A two-electron quantum dot, between two solvable couplings

Two electrons in ℝ² have H = ½(p₁² + p₂² + r₁² + r₂²) + V in oscillator units, with V = 7/r at distance r. In effective atomic units that is ω = 1/49. E is the lowest level with relative angular momentum 1 (a triplet) and an unexcited centre of mass.

Bounds are rounded outwards (lower ones down, upper ones up), and λ's fraction of the way between the solvable couplings is rounded down. Relative errors come from the printed numbers.

Write the state as f(r) times the free r exp(−r²/4). On f, H = 3 + K + V, and means ⟨…⟩ have the weight r³ exp(−r²/2). Here Krᵏ = k rᵏ − k(k + 2) rᵏ⁻². With V = λ/r and ε = E − 3, f = Σcₖrᵏ needs k(k + 2)cₖ = λcₖ₋₁ + (k − 2 − ε)cₖ₋₂, with c₀ = 1.

To end at degree 3 the series needs ε = 3, and then c₁ = (1/3)λ, c₂ = −3/8 + (1/24)λ², c₃ = −(5/72)λ + (1/360)λ³ and c₄ = 1/64 − (1/216)λ² + (1/8640)λ⁴. The largest zero of c₄, λ² = 20 + √265, λ ≈ 6.02319, gives the nodeless ground state f ≈ 1 + 2.008r + 1.137r² + 0.1887r³.

To end at degree 4 the series needs ε = 4, and then c₁ = (1/3)λ, c₂ = −1/2 + (1/24)λ², c₃ = −(1/10)λ + (1/360)λ³, c₄ = 1/24 − (11/1440)λ² + (1/8640)λ⁴ and c₅ = (17/4200)λ − (1/3360)λ³ + (1/302400)λ⁵. The largest zero of c₅, λ² = 45 + √801, λ ≈ 8.56166, gives likewise f ≈ 1 + 2.854r + 2.554r² + 0.8871r³ + 0.1036r⁴.

ε(λ) is concave, being a minimum of linear functions, and λ = 7 lies at least 0.38480 of the way from 6.02319 to 8.56166, so ε ≥ 3 + 0.38480 ≥ 3.384. The two exact states, used as trial states, give the tangents 3 + 0.97681 × 0.41445 ≤ 3.4049 and 4 − 1.56166 × 0.37577 ≤ 3.4132, whose slopes are their means of 1/r. The chord can be rescaled. Give the first problem 0.63 of the relative kinetic energy and 0.542 of the trap, and the second the rest. They use 6.02319(0.63³ × 0.542)^¼ + 8.56166(0.37³ × 0.458)^¼ ≈ 6.9959 of λ, so ε ≥ 5√(0.63 × 0.542) + 6√(0.37 × 0.458) − 2 ≥ 3.3916.

At λ = 7 itself, take ε = 3.37, the best from a scan, and stop at degree 4, working with exact coefficients and rounding only for display:
f ≈ 1 + (7/3)r + 1.6204r² + 0.38753r³ + 0.020530r⁴
(K + V − 3.37)f ≈ 0.0003258r³ + 0.01293r⁴.
Both are positive, so Barta gives ε ≥ 3.37.
With 3.539 and degree 3:
f ≈ 1 + (7/3)r + 1.5993r² + 0.35138r³
(K + V − 3.539)f ≈ −0.001646r² − 0.1894r³.
Their signs differ everywhere, so the mean energy is lower and ε ≤ 3.539.

⟨Krᵏ⟩ = 0 and ⟨r⟩ = μ = (3/2)√(π/2) ≈ 1.879971 give ⟨r²⟩ = 4, ⟨r³⟩ = 5μ, ⟨r⁴⟩ = 24, ⟨r⁵⟩ = 35μ, ⟨r⁶⟩ = 192, ⟨r⁷⟩ = 315μ and ⟨r⁸⟩ = 1920. So Barta's unrounded f has ⟨f²⟩ ≈ 371.07, mean 3.37 + 0.0266324 and variance 0.0001698. The series ends at degree 5 with one change of sign at λ ≈ 6.483, where the second level is therefore at least 5, and it rises with λ, so Temple subtracts 0.0001698/(5 − 3.3966324).

Against the estimate ε ≈ 3.39653855 from 14 powers:
method | ε | relative error
chord | ≥ 3.384 | 0.37%
rescaled chord | ≥ 3.3916 | 0.15%
series of degree 4 | ≥ 3.37 | 0.78%
Temple | ≥ 3.396526 | 0.00037%
better tangent | ≤ 3.4049 | 0.25%
series of degree 3 | ≤ 3.539 | 4.2%
mean of Barta's f | ≤ 3.396633 | 0.0028%
Hence 6.396526 ≤ E ≤ 6.396633.